Handy–Bessis bounds for a superconducting island with Josephson energy −15 cos φ + 1.6 sin 2φ + 2 sin 3φ

A superconducting island has H = 4n² + V in units of its charging energy e²/2C, with V = −15 cos φ + 1.6 sin 2φ + 2 sin 3φ. The phase φ has period 2π, and n = −i d/dφ counts Cooper pairs, with no cut-off. V has a local minimum of −16.9 at φ ≈ −0.359; a local maximum of 15.2 at φ ≈ 2.99. Bound the lowest level, E₀.

Bounds, including derived ones, are rounded outwards (lower ones down, upper ones up). Widths come from the printed numbers.

The lowest state has no node, so cₜ = ∫ψ cos tφ dφ and sₜ = ∫ψ sin tφ dφ are the moments of a positive measure. For a test function h, (H − E)h = R with
  R = −4h″ + (−15 cos φ + 1.6 sin 2φ + 2 sin 3φ − E)h.
At E = E₀, ∫Rψ dφ = 0. Taking h = cos tφ and sin tφ gives
  −7.5cₜ₊₁ + [4t² − E]cₜ − 7.5cₜ₋₁ + sₜ₊₃ + 0.8sₜ₊₂ − 0.8sₜ₋₂ − sₜ₋₃ = 0
  −cₜ₊₃ − 0.8cₜ₊₂ + 0.8cₜ₋₂ + cₜ₋₃ − 7.5sₜ₊₁ + [4t² − E]sₜ − 7.5sₜ₋₁ = 0
With c₀ = 1, in terms of E, c₁, s₁, c₂, s₂ and c₃,
  s₃ = 0.5E + 7.5c₁ − 0.8s₂
  c₄ = 0.8c₁ + 4s₁ − Es₁ + c₂ − 7.5s₂ − 0.8c₃
  s₄ = 7.5 − 0.4E − 10c₁ + Ec₁ − 0.8s₁ + 7.5c₂ − 0.36s₂
  c₅ = 0.8 − 3.75E − 55.89c₁ − 10.7s₁ + 0.8Es₁ − 0.8c₂ + 28s₂ − Es₂ + 0.64c₃
  s₅ = −6 + 0.32E + 15.5c₁ − 0.8Ec₁ − 0.36s₁ − 22c₂ + Ec₂ + 0.288s₂ + 7.5c₃

Their Toeplitz matrix must be positive. Where that fails, some h has R > 0, which the integral above forbids at E₀. At E = −11.4,
  h = 170 + 140 cos φ − 40 sin φ + 60 cos 2φ − 20 sin 2φ + cos 3φ − 20 sin 3φ
  h″ = −140 cos φ + 40 sin φ − 240 cos 2φ + 80 sin 2φ − 9 cos 3φ + 180 sin 3φ
  R = 852 − 912 cos φ − 294.8 sin φ + 546.5 cos 2φ + 314 sin 2φ − 370.6 cos 3φ − 346 sin 3φ + 48.5 cos 4φ + 338 sin 4φ + 36 cos 5φ + 60.8 sin 5φ + 20 cos 6φ + sin 6φ
R is positive, with minimum 21 at φ ≈ −0.310. As h > 0 too, the local energy E + R/h exceeds E, and E₀ > −11.4 (Barta).
At E = −8.5,
  h = −38 − 90 cos φ + 8 sin φ − 30 cos 2φ + 4 sin 2φ − cos 3φ + 10 sin 3φ
  h″ = 90 cos φ − 8 sin φ + 120 cos 2φ − 16 sin 2φ + 9 cos 3φ − 90 sin 3φ
  R = 365.2 − 311.6 cos φ − 31.2 sin φ − 44.5 cos 2φ − 187.8 sin 2φ + 174.1 cos 3φ + 267 sin 3φ − 3.7 cos 4φ − 189 sin 4φ − 12 cos 5φ − 30.8 sin 5φ − 10 cos 6φ − sin 6φ
R is positive, with minimum 2.1 at φ ≈ −0.913. Here h changes sign at φ ≈ −1.64 and 1.70. Kept only where h < 0, so that hR < 0, the test function is a trial state of energy below E, so E₀ < −8.5.
The table has the best bounds found as more moments are used, each with an exactly checked h. Diagonalization guides the search for E. The interval's width is relative to the first excitation energy, E₁ − E₀ ≈ 10.3.

moments up to | matrix size | E₀ | width | seconds
harmonic 4 | 5 | [−15.0, −0.3] | 1.4 | 0.04
harmonic 6 | 7 | [−11.0, −8.9] | 0.20 | 0.04
harmonic 8 | 9 | [−10.18, −10.03] | 0.015 | 0.07
harmonic 10 | 11 | [−10.1102, −10.1044] | 5.6×10⁻⁴ | 0.09
harmonic 12 | 13 | [−10.10742, −10.10724] | 1.7×10⁻⁵ | 0.1
harmonic 14 | 15 | [−10.1073322, −10.1073288] | 3.3×10⁻⁷ | 0.2
harmonic 16 | 17 | [−10.1073306, −10.1073304] | 1.9×10⁻⁸ | 0.3

Let E* be the lowest level for V = −15 cos φ + 1.6 sin 2φ + sin 3φ. With test functions h,
  R = −4h″ + (−15 cos φ + 1.6 sin 2φ + sin 3φ − E)h
  −7.5cₜ₊₁ + [4t² − E]cₜ − 7.5cₜ₋₁ + 0.5sₜ₊₃ + 0.8sₜ₊₂ − 0.8sₜ₋₂ − 0.5sₜ₋₃ = 0
  −0.5cₜ₊₃ − 0.8cₜ₊₂ + 0.8cₜ₋₂ + 0.5cₜ₋₃ − 7.5sₜ₊₁ + [4t² − E]sₜ − 7.5sₜ₋₁ = 0
  s₃ = E + 15c₁ − 1.6s₂
  c₄ = 1.6c₁ + 8s₁ − 2Es₁ + c₂ − 15s₂ − 1.6c₃
  s₄ = 15 − 1.6E − 32c₁ + 2Ec₁ − 1.6s₁ + 15c₂ + 1.56s₂
At E = −10.8,
  h = 105 + 90 cos φ − 26 sin φ + 40 cos 2φ − 10 sin 2φ + cos 3φ − 10 sin 3φ
  h″ = −90 cos φ + 26 sin φ − 160 cos 2φ + 40 sin 2φ − 9 cos 3φ + 90 sin 3φ
  R = 446 − 576.8 cos φ − 218.6 sin φ + 376.5 cos 2φ + 215 sin 2φ − 232.4 cos 3φ − 216 sin 3φ + 13.5 cos 4φ + 152 sin 4φ + 13 cos 5φ + 20.8 sin 5φ + 5 cos 6φ + 0.5 sin 6φ
R is positive, with minimum 8.3 at φ ≈ −0.218. Also h > 0, so E* > −10.8.
At E = −9,
  h = −19 − 30 cos φ + sin φ − 10 cos 2φ + 3 sin 2φ − cos 3φ + 2 sin 3φ
  h″ = 30 cos φ − sin φ + 40 cos 2φ − 12 sin 2φ + 9 cos 3φ − 18 sin 3φ
  R = 57.4 − 26.1 cos φ − 37.7 sin φ − 17 cos 2φ + 7.1 sin 2φ + 29.2 cos 3φ + 24.5 sin 3φ + 4.6 cos 4φ − 38 sin 4φ − 3.1 cos 5φ − 5.8 sin 5φ − cos 6φ − 0.5 sin 6φ
R is positive, with minimum 2.7 at φ ≈ −0.949. Here h changes sign at φ ≈ −1.92 and 2.27, so E* < −9.
Moments up to harmonic 16 put E* in [−9.9745936, −9.9745935], and E* − E₀ in [0.1327368, 0.1327371].